LiBe⁶⁺ at a bond length of 3, lowest π state: a lower bound from the local energy of a combination of Slater functions

An electron moves around these fixed nuclei, with positions (x, y, z) in bohr:
  1: charge 4 at (0, 0, −0.89)
  2: charge 3 at (0, 0, 2.11)
E is the lowest level that is odd in x. In atomic units, without the constant repulsion between the nuclei, H = −∇²/2 + V, where V is the sum over the nuclei of −(charge)/(distance from the nucleus). The lowest such state is χ = x times a positive function, as it has no nodes beyond those that its symmetry forces. Since ∇²χ = 0, ∇²(χf) = χΔf, where Δf = ∇²f + 2∇χ·∇f/χ.
A variational calculation with many Gaussians gives E ≈ −2.9931 (computed). The task is to prove a lower bound without a basis set.

Terms that are alike share a coefficient, and are written as sums:
  Σ is over all the nuclei
  Σ_A is over nucleus 1
  Σ_B is over nucleus 2
  Σ_K is over the pair (1, 2), 3.0 apart
Inside a sum, a is the electron's distance from the first nucleus and b from the second. So |∇a| = 1 and Δa = 4/a, and c = ∇a·∇b is the cosine of the angle between the directions to the two nuclei. Also r² = x² + y² + z².

For a positive function P, which may have cusps but no kink across a surface, the local energy of φ = χP is
  W = Hφ/φ = V − ΔP/(2P).
For any state ψ of this symmetry, integration by parts gives ⟨ψ|H − W|ψ⟩ = ∫|∇ψ − ψ∇φ/φ|²/2 ≥ 0, so E ≥ inf W (Barta's inequality). If P is a linear combination of fixed functions, W ≥ a given bound is one linear constraint on the coefficients for each point, so the best bound comes from linear programs, and needs no integrals. Only a few constraints are active. Adding a multiple of f to P changes W at the rate ((V − W)f − Δf/2)/P. The sum of these rates, weighted by the active constraints' Lagrange multipliers, is the rate at which the best bound starts to change, so it gives the coefficient's sign. The exception is an f that outgrows P far away, as a negative coefficient would then make P negative. Limits are for ε → 0⁺. Where W diverges, the constraint is that its leading coefficient is not negative, and the rates are those of that coefficient. The rates use the printed coefficients. Multipliers and optimized values are only computed. The multipliers add up to 1, apart from those where W diverges, and negligible ones are left out. “Proved” means that P > 0 and W ≥ the bound were verified for all configurations by interval arithmetic on boxes, with 1/r as a coordinate far away, and with each pole bounded through its coefficient. Proved bounds are rounded down, and the gaps and their percentages come from the bounds and E as printed.

Far away, W tends to −k²/2 if P falls off as exp(−kr), so the bound can only approach E if k ≤ √(−2E) ≈ 2.45. Start with equal orbitals on all the nuclei, P = Σ(exp(−2.3a)). At a nucleus, W has a pole with coefficient 4.6/P minus the charge. For one nucleus of each kind:
  nucleus 1: P ≈ 1.001, coefficient 0.595
  nucleus 2: P ≈ 1.001, coefficient 1.595
No pole is negative, and E ≥ −4.26 is proved, which leaves a gap of 1.3 to the computed E. W is lowest at (0, 0, 0.6), 1.5 from nuclei 1 and 2, which is constraint (1).

Each new term comes from a scan of simple ones, with exponents and constants sized from the variational calculation. Every candidate in turn is added, with all the coefficients roughly optimized, and is set aside if that fails or makes them very large. One of the rest is picked by how close its bound comes to the computed E, with a penalty for a long formula. The other candidates shown are sampled afterwards, favouring those that gain, but leaving out any that beat it or nearly tie. Pairs of the candidates shown are tried too, though some may be skipped. A pair is kept only if it looks clearly better than those tried that include the term picked and have no tiny coefficient. The search also tries dropping a term that it added earlier. These tries are reported only when they are adopted.

Round 1. About 55 candidates are tried for a term βf, including these:
  f = Σ_K(exp(−1.15a − 1.15b)), Δf = Σ_K((−4.6/a − 4.6/b + 2.645(1 + c)) exp(−1.15a − 1.15b)).
  f = Σ_K((a + b) exp(−1.15a − 1.15b)), Δf = Σ_K((4/a − 4.6(a + b)/a + 4/b − 4.6(a + b)/b − 4.6(1 + c) + 2.645(1 + c)(a + b)) exp(−1.15a − 1.15b)). It outgrows P far away, so β ≥ 0.
  f = Σ_K((a² − b²) exp(−4a)), Δf = Σ_K((−32a + 16b²/a + 16a² − 16b² + 16bc) exp(−4a)).
  f = Σ_K((b² − a²) exp(−4b)), Δf = Σ_K((16a²/b − 32b − 16a² + 16ac + 16b²) exp(−4b)).
  f = Σ_K((b² − a²) exp(−6b)), Δf = Σ_K((24a²/b − 48b − 36a² + 24ac + 36b²) exp(−6b)).
With all the coefficients optimized again:
  f | rate at (1) | best β | bound
  Σ_K(exp(−1.15a − 1.15b)) | 1.3 | 3.7 | −3.20
  Σ_K((a + b) exp(−1.15a − 1.15b)) | 2.6 | 0.90 | −3.46
  Σ_K((a² − b²) exp(−4a)) | 0.98 | 0.017 | −4.24
  Σ_K((b² − a²) exp(−4b)) | 0.89 | 0.035 | −4.23
  Σ_K((b² − a²) exp(−6b)) | 0.065 | no gain (meaning under about 1% of what is left to gain)
Keep Σ_K(exp(−1.15a − 1.15b)), so that P = Σ(exp(−2.3a)) + β Σ_K(exp(−1.15a − 1.15b)).
With β = 4, E ≥ −3.21 is proved, which leaves a gap of 0.22.
At the optimum, the active constraint is:
  (1) (1.3, 0, −0.7), 1.3 from nucleus 1: multiplier 1

Round 2. About 55 candidates are tried for a term γf, including these:
  f = Σ_K((a − b) exp(−2.3a)), Δf = Σ_K((4/a − 9.2(a − b)/a − 4/b + 4.6(c − 1) + 5.29(a − b)) exp(−2.3a)).
  f = z exp(−2.3√(3 + r²))/(3 + r²), Δf = (−16.1z/((3 + r²)√(3 + r²)) − 14z/(3 + r²)² + 5.29r²z/(3 + r²)² + 11.5r²z/((3 + r²)²√(3 + r²)) + 8r²z/(3 + r²)³) exp(−2.3√(3 + r²)).
  f = z² exp(−2.3√(1 + r²))/(1 + r²), Δf = (2/(1 + r²) − 20.7z²/((1 + r²)√(1 + r²)) − 18z²/(1 + r²)² + 5.29r²z²/(1 + r²)² + 11.5r²z²/((1 + r²)²√(1 + r²)) + 8r²z²/(1 + r²)³) exp(−2.3√(1 + r²)).
  f = z² exp(−4√(3 + r²)), Δf = (2 + 16r²z²/(3 + r²) + 4r²z²/((3 + r²)√(3 + r²)) − 36z²/√(3 + r²)) exp(−4√(3 + r²)).
  f = Σ_K((a + b) exp(−1.15a − 1.15b)). It outgrows P far away, so γ ≥ 0.
With all the coefficients optimized again:
  f | rate at (1) | best γ | bound
  Σ_K((a − b) exp(−2.3a)) | 0.45 | 0.10 | −3.138
  z exp(−2.3√(3 + r²))/(3 + r²) | −0.015 | −8.5 | −3.093
  z² exp(−2.3√(1 + r²))/(1 + r²) | 0.031 | 1.4 | −3.171
  z² exp(−4√(3 + r²)) | 0.00096 | 59 | −3.173
  Σ_K((a + b) exp(−1.15a − 1.15b)) | 0.059 | 0.15 | −3.194
Keep z exp(−2.3√(3 + r²))/(3 + r²), so that P = Σ(exp(−2.3a)) + β Σ_K(exp(−1.15a − 1.15b)) + γz exp(−2.3√(3 + r²))/(3 + r²).
With γ = −9 and β = 3.9, E ≥ −3.095 is proved, which leaves a gap of 0.10.
At the optimum, the active constraints are:
  (1) (1.05, 0, −1.04), 1.1 from nucleus 1: multiplier 0.84
  (2) (0.9, 0, 0.4), 1.6 from nucleus 1: multiplier 0.16

Round 3. So far k = 2.3. Try other values in P = Σ(exp(−ka)) + β Σ_K(exp(−0.5ka − 0.5kb)) + γz exp(−k√(3 + r²))/(3 + r²), optimizing the coefficients for each:
  k = 1.7: −4.324
  k = 1.9: −3.789
  k = 2.1: −3.284
  k = 2.2: −3.137
  k = 2.3: −3.093
  k = 2.4: −3.205
So k stays at 2.3.

Round 4. About 55 candidates are tried for a term δf, including these:
  f = Σ_A(exp(−2.3a)/(1 + a)), Δf = Σ_A((−9.2/(a(1 + a)) + 5.29/(1 + a) − 4/(a(1 + a)²) + 4.6/(1 + a)² + 2/(1 + a)³) exp(−2.3a)).
  f = exp(−4√(3 + r²)), Δf = (16r²/(3 + r²) + 4r²/((3 + r²)√(3 + r²)) − 20/√(3 + r²)) exp(−4√(3 + r²)).
  f = Σ_B(exp(−2.3a)/(3 + a)), Δf = Σ_B((−9.2/(a(3 + a)) + 5.29/(3 + a) − 4/(a(3 + a)²) + 4.6/(3 + a)² + 2/(3 + a)³) exp(−2.3a)).
  f = Σ_A(exp(−4a)), Δf = Σ_A((16 − 16/a) exp(−4a)).
  f = Σ_B(exp(−2.3a)), Δf = Σ_B((5.29 − 9.2/a) exp(−2.3a)).
With all the coefficients optimized again:
  f | rates at (1), (2) | weighted sum | best δ | bound
  Σ_A(exp(−2.3a)/(1 + a)) | −0.11, −0.14 | −0.11 | −0.13 | −3.080
  exp(−4√(3 + r²)) | −0.00084, 0.0063 | 0.00030 | no gain
  Σ_B(exp(−2.3a)/(3 + a)) | −0.0020, −0.038 | −0.0078 | −2.0 | −3.077
  Σ_A(exp(−4a)) | −0.24, −0.074 | −0.21 | −0.071 | −3.079
  Σ_B(exp(−2.3a)) | −0.011, −0.15 | −0.033 | −0.93 | −3.064
Keep Σ_B(exp(−2.3a)), so that P = Σ(exp(−2.3a)) + β Σ_K(exp(−1.15a − 1.15b)) + γz exp(−2.3√(3 + r²))/(3 + r²) + δ Σ_B(exp(−2.3a)).
With δ = −0.93, γ = −10 and β = 3.42, E ≥ −3.065 is proved, which leaves a gap of 0.072.
At the optimum, the active constraints are:
  (1) (1.31, 0, −1.37), 1.4 from nucleus 1: multiplier 0.912
  (2) (0.1, 0, 0.4), 1.3 from nucleus 1: multiplier 0.08
  (3) (0.6, 0, 3.4), 1.4 from nucleus 2: multiplier 0.008

Round 5. About 50 candidates are tried for a term ηf, including these:
  f = Σ_K(exp(−2.3a)/(3 + b)), Δf = Σ_K((−9.2/(a(3 + b)) + 5.29/(3 + b) − 4/(b(3 + b)²) + 4.6c/(3 + b)² + 2/(3 + b)³) exp(−2.3a)).
  f = Σ_K((a + b) exp(−1.15a − 1.15b)). It outgrows P far away, so η ≥ 0.
  f = Σ_A(a³ exp(−2.3a)), Δf = Σ_A((18a − 23a² + 5.29a³) exp(−2.3a)). It outgrows P far away, so η ≥ 0.
  f = Σ_A(a exp(−2.3a)), Δf = Σ_A((4/a − 13.8 + 5.29a) exp(−2.3a)). It outgrows P far away, so η ≥ 0.
With all the coefficients optimized again:
  f | rates at (1), (2), (3) | weighted sum | best η | bound
  Σ_K(exp(−2.3a)/(3 + b)) | −0.013, −0.014, −0.0027 | −0.013 | −0.95 | −3.053
  Σ_K((a + b) exp(−1.15a − 1.15b)) | −0.044, 0.29, 0.054 | −0.016 | no gain
  Σ_A(a³ exp(−2.3a)) | 0.72, −0.73, −0.24 | 0.60 | no gain
  Σ_A(a exp(−2.3a)) | 0.67, −0.14, −0.033 | 0.60 | 0.082 | −3.041
Keep Σ_A(a exp(−2.3a)), so that P = Σ(exp(−2.3a)) + β Σ_K(exp(−1.15a − 1.15b)) + γz exp(−2.3√(3 + r²))/(3 + r²) + δ Σ_B(exp(−2.3a)) + η Σ_A(a exp(−2.3a)).
With η = 0.08, δ = −0.93, γ = −7 and β = 2.9, E ≥ −3.043 is proved, which leaves a gap of 0.050.

In all, P = Σ(exp(−2.3a)) + 2.9 Σ_K(exp(−1.15a − 1.15b)) − 7z exp(−2.3√(3 + r²))/(3 + r²) − 0.93 Σ_B(exp(−2.3a)) + 0.08 Σ_A(a exp(−2.3a))
gives E ≥ −3.043. The gap is 1.7% of the binding energy, −E.